Lattice gas on the square-kagome lattice, with V₁, V₂, V₅, ε_A and ε_B

The infinite square-kagome lattice has sites (−1,−1), (1,−1), (−1,1), (1,1) of type A and (3,0), (0,3) of type B, repeated with periods (6,0) and (0,6), with metric R² = x² + y². Each site has an occupation n = 0 or 1, and H = Σ V nᵢnⱼ, counting each pair once, with couplings labelled by symmetry class. A particle also costs ε_A on type A and ε_B on type B.

class | R² | example | pairs per site
1 | 4 | (−1,1) to (1,1), A–A | 2/3
2 | 5 | (1,1) to (3,0), A–B | 4/3
5 | 17 | (1,1) to (−3,0), A–B | 4/3

Bound the least energy per site E₀ at each density θ from 0 to 1, for (V₁, V₂, V₅, ε_A, ε_B) = (20, −9, 10, 0, 20), (3, 2, 2, 0, 2), (3, −1, 1, 0, 0) and (4, −1, 1, 4, 0).

With spatial averages θ = ⟨n⟩ and P = ⟨nᵢnⱼ⟩, the energy per site is E = (2/3)V₁P₁ + (4/3)V₂P₂ + (4/3)V₅P₅ + (2/3)ε_A θ_A + (1/3)ε_B θ_B. An inequality that holds in every state of a small cluster can be averaged over all the cluster's symmetry images. That makes it a linear constraint on these moments in any configuration, periodic or not. Below, a, b, c, … are the values on a cluster's sites, in order, and brackets give the classes of their pairs. Coexisting domains of two structures attain the chord between their points (θ, E). Kanamori's method proves a chord to be E₀ by writing E minus the chord as a sum of nonnegative terms. Overall θ = (2θ_A + θ_B)/3.

For (20, −9, 10, 0, 20), E = (20/3)θ_B + (40/3)P₁ − 12P₂ + (40/3)P₅. A search of periodic cells suggests these structures, with moments (θ_A, θ_B, P₁, P₂, P₅):
I: the empty lattice; (0, 0, 0, 0, 0); θ = 0, E = 0
II: particles only where x − y ≡ 1, 2 mod 3 (6-site cell); (1/2, 0, 0, 0, 0); θ = 1/3, E = 0
III: vacancies only where x + y ≡ 1, 2 mod 3 (6-site cell); (1/2, 1, 0, 1/2, 1/2); θ = 2/3, E = 22/3
IV: the full lattice; (1, 1, 1, 1, 1); θ = 1, E = 64/3

On the triangle a (1,−1), b (3,0), c (1,1) [types ABA; ac in class 1; ab, bc in 2], the integer N = a−b+c has ⟨N⟩ = 2θ_A − θ_B and ⟨N²⟩ = 2θ_A + θ_B + 2P₁ − 4P₂, so N(N−1) ≥ 0 gives L₁ = θ_B + P₁ − 2P₂ ≥ 0.
Chord I–II is exact, as E = 6L₁ + (2/3)θ_B + (22/3)P₁ + (40/3)P₅ ≥ 0.
On (−1,1), (1,1) [types AA; in class 1], L₂ = ⟨(1−a)(1−b)⟩ = 1 − 2θ_A + P₁ ≥ 0.
On the triangle a (1,−1), b (−3,0), c (1,1) [types ABA; ac in 1; ab, bc in 5], (a+b+c−1)(a+b+c−2) ≥ 0 gives L₃ = 1 − 2θ_A − θ_B + P₁ + 2P₅ ≥ 0.
Chord II–III is exact, as E − (22θ − 22/3) = 6L₁ + (2/3)L₂ + (20/3)L₃ ≥ 0.
On (−3,0), (1,1) [types BA; in class 5], L₄ = ⟨(1−a)(1−b)⟩ = 1 − θ_A − θ_B + P₅ ≥ 0.
Chord III–IV is exact, as E − (42θ − 62/3) = 6L₁ + (22/3)L₂ + (40/3)L₄ ≥ 0.

So at chemical potential μ the ground state has θ = 1/3 for 0 < μ < 22 and θ = 2/3 for 22 < μ < 42. A linear program at fixed θ also bounds E₀, starting from the range that the one-site moments leave each term alone (Fréchet's inequalities). The table gives its bound at the θ of II and III as larger clusters are admitted, and the worst gap there, relative to the 104/27 by which II beats a random arrangement with the same θ, which has E = 104/27.

θ | 1/3 | 2/3 | gap
each term alone (Fréchet) | −16/9 | 16/3 | 52%
plus L on ≤ 3 sites | 0 | 22/3 | 0

For (3, 2, 2, 0, 2), E = (2/3)θ_B + 2P₁ + (8/3)P₂ + (8/3)P₅. The candidates are:
I: θ = 0, E = 0
II: θ = 1/3, E = 0
V: particles on type A and vacancies on type B; (1, 0, 1, 0, 0); θ = 2/3, E = 2
IV: θ = 1, E = 8

Chord I–II is exact, as E = (2/3)θ_B + 2P₁ + (8/3)P₂ + (8/3)P₅ ≥ 0.
Chord II–V is exact, as E − (6θ − 2) = (2/3)L₂ + (4/3)L₃ + (8/3)P₂ ≥ 0.
On (3,0), (1,1) [types BA; in class 2], L₅ = ⟨(1−a)(1−b)⟩ = 1 − θ_A − θ_B + P₂ ≥ 0.
Chord V–IV is exact, as E − (18θ − 10) = 2L₂ + (8/3)L₄ + (8/3)L₅ + (8/3)(1 − θ_A) ≥ 0.
So θ = 1/3 for 0 < μ < 6 and θ = 2/3 for 6 < μ < 18.

For (3, −1, 1, 0, 0), E = 2P₁ − (4/3)P₂ + (4/3)P₅. The candidates are:
I: θ = 0, E = 0
VI: particles only where x − y ≡ 2, 3, 4 mod 12 (12-site cell); (1/4, 1/2, 0, 1/4, 0); θ = 1/3, E = −1/3
III: θ = 2/3, E = 0
IV: θ = 1, E = 2

On the sites of L₅, L₆ = ⟨b(1−a)⟩ = θ_A − P₂ ≥ 0.
Chord I–VI is exact, as E + θ = (1/3)L₁ + (2/3)L₆ + (5/3)P₁ + (4/3)P₅ ≥ 0.
Chord VI–III is exact, as E − (θ − 2/3) = (1/3)L₁ + (2/3)L₃ + (2/3)L₆ + P₁ ≥ 0.
Chord III–IV is exact, as E − (6θ − 4) = (2/3)L₁ + (4/3)L₂ + (4/3)L₄ + (4/3)(1 − θ_B) ≥ 0.
So θ = 1/3 for −1 < μ < 1 and θ = 2/3 for 1 < μ < 6.

For (4, −1, 1, 4, 0), E = (8/3)θ_A + (8/3)P₁ − (4/3)P₂ + (4/3)P₅. The candidates are:
I: θ = 0, E = 0
VII: vacancies on type A and particles on type B; (0, 1, 0, 0, 0); θ = 1/3, E = 0
III: θ = 2/3, E = 4/3
IV: θ = 1, E = 16/3

Chord I–VII is exact, as E = (4/3)L₆ + (4/3)θ_A + (8/3)P₁ + (4/3)P₅ ≥ 0.
Chord VII–III is exact, as E − (4θ − 4/3) = (2/3)L₃ + (4/3)L₆ + (2/3)(1 − θ_B) + 2P₁ ≥ 0.
Chord III–IV is exact, as E − (12θ − 20/3) = (2/3)L₁ + 2L₂ + (4/3)L₄ + (10/3)(1 − θ_B) ≥ 0.
So θ = 1/3 for 0 < μ < 4 and θ = 2/3 for 4 < μ < 12.

The searches whose results were kept took 0.4 s.